Delsarte–Yudin bounds for 68 quaternionic lines on ℍP² with the frame potential (1 − r²)⁵

N = 68 lines in quaternionic 3-space act as classical particles. Unit vectors x and y have the distance r = √(1 − |⟨x,y⟩|²). The energy E sums (1 − r²)⁵ over all 2278 pairs, and E₀ is its minimum.

Bounds are rounded outwards (lower ones down, upper ones up). Gaps come from the printed bounds.

With t = |⟨x,y⟩|², a pair has f(t) = t⁵. The zonal polynomials of ℍP² are P₁ = (3t − 1)/2, P₂ = (28t² − 21t + 3)/10, P₃ = (30t³ − 36t² + 12t − 1)/5, P₄ = (99t⁴ − 165t³ + 90t² − 18t + 1)/7, … By the addition theorem, each structure factor S_k = 1 + (1/34) Σ_pairs P_k(t) is a sum of squares. For h = Σ c_k P_k,
E = 2312 c₀ − 34 h(1) + Σ_pairs (f − h) + 34 Σ_(k≥1) c_k S_k,
so E₀ ≥ 2312 c₀ − 34 h(1) if h ≤ f and c₁, c₂, … ≥ 0.

Where should h touch f? The uniform moments are ⟨t^j⟩ = 1/3, 1/7, 1/14, 5/126, … If S₁ to S_m vanished, a particle's 67 partners would have Σ t^j = 68⟨t^j⟩ − 1 = 65/3, 61/7, 27/7, 107/63, … up to j = m. Rule m, the Gauss or Radau quadrature for these sums, puts w partners at each root t of a polynomial. As f's derivatives are nonnegative, its Hermite interpolant there is an h ≤ f. Each has c_k ≥ 0, and proves E₀ ≥ 34 Σ w f. The last column is the rule's own 1 + Σ w P_(m+1)(t), which no real configuration can make negative. All entries are calculated from the unrounded t and w.
m | polynomial | t (w) | f(t) | lower bound | S_(m+1)
1 | 201t − 65 | 0.323 (67) | 0.003537 | 8.0 | −4.8
2 | t(455t − 183) | 0 (13.13), 0.402 (53.87) | 0, 0.01052 | 19.27 | −2.1
3 | 1484t² − 903t + 99 | 0.143 (29.51), 0.465 (37.49) | 6.075×10⁻⁵, 0.02175 | 27.78 | 0.95
At m = 4, the rule has a root outside (0, 1). Rule 3 has S₅ = 1.9, S₆ = 0.56, S₇ = 0.77, S₈ = 1.3, S₉ = 0.97, and nothing negative up to k = 16, so by duality those degrees add nothing.

For an explicit h of degree 3, round the nodes to 0.15, 0.15, 0.45, 0.45 (doubled where h is tangent). Calculated unrounded and shown to 5 decimals, f's divided differences are
order 0: 0.00008, 0.00008, 0.01845, 0.01845
order 1: 0.00253, 0.06126, 0.20503
order 2: 0.19575, 0.47925
order 3: 0.945
h = 0.00008 + 0.00253(t − 0.15) + 0.19575(t − 0.15)² + 0.945(t − 0.15)²(t − 0.45)
= −0.00547 + 0.09264t − 0.513t² + 0.945t³
= 0.01963 + 0.12026 P₁ + 0.22179 P₂ + 0.1575 P₃.
Here f − h = (t − 0.15)²(t − 0.45)² f⁽⁴⁾(ξ)/24 ≥ 0, h(1) = 0.51918 and E₀ ≥ 27.7.

The best of 667 numerical descents has, numerically, 68 inequivalent sites, with t from 0.013 to 0.568. Its verified energy gives 27.78 ≤ E₀ ≤ 28.81. Random positions average 54.24, so the correlation energy (the amount that the upper bound saves) is 25.43. Relative to the correlation energy, the gap is 82% at degree 1, 38% at 2 and 4.1% at 3.

Of the remaining gap of 1.03, Σ (f − h) supplies 89.2% (all shares are uncertified, and from unrounded values). Here the trial's pairs are assigned to the relaxed optimum's nearest shell in t:
r | partners, relaxed | partners, trial | share of gap
0.731 | 37.5 | 37.5 | 48.9%
0.925 | 29.5 | 29.5 | 40.3%
The S_k supply 10.8%. Forbidding P_k at degree 3 adds the last column to the relative gap. A 0 means zero within the solvers' tolerance.
k | c_k | relaxed S_k | trial S_k | share of gap | loss
1 | 0.123 | 0 | 0.00015 | 0.1% | 109%
2 | 0.229 | 0 | 0.0019 | 1.4% | 78%
3 | 0.163 | 0 | 0.017 | 9.3% | 33%

No slack term can exceed the gap, so a ground state has S₁ ≤ 1.03/(34c₁) ≤ 0.25.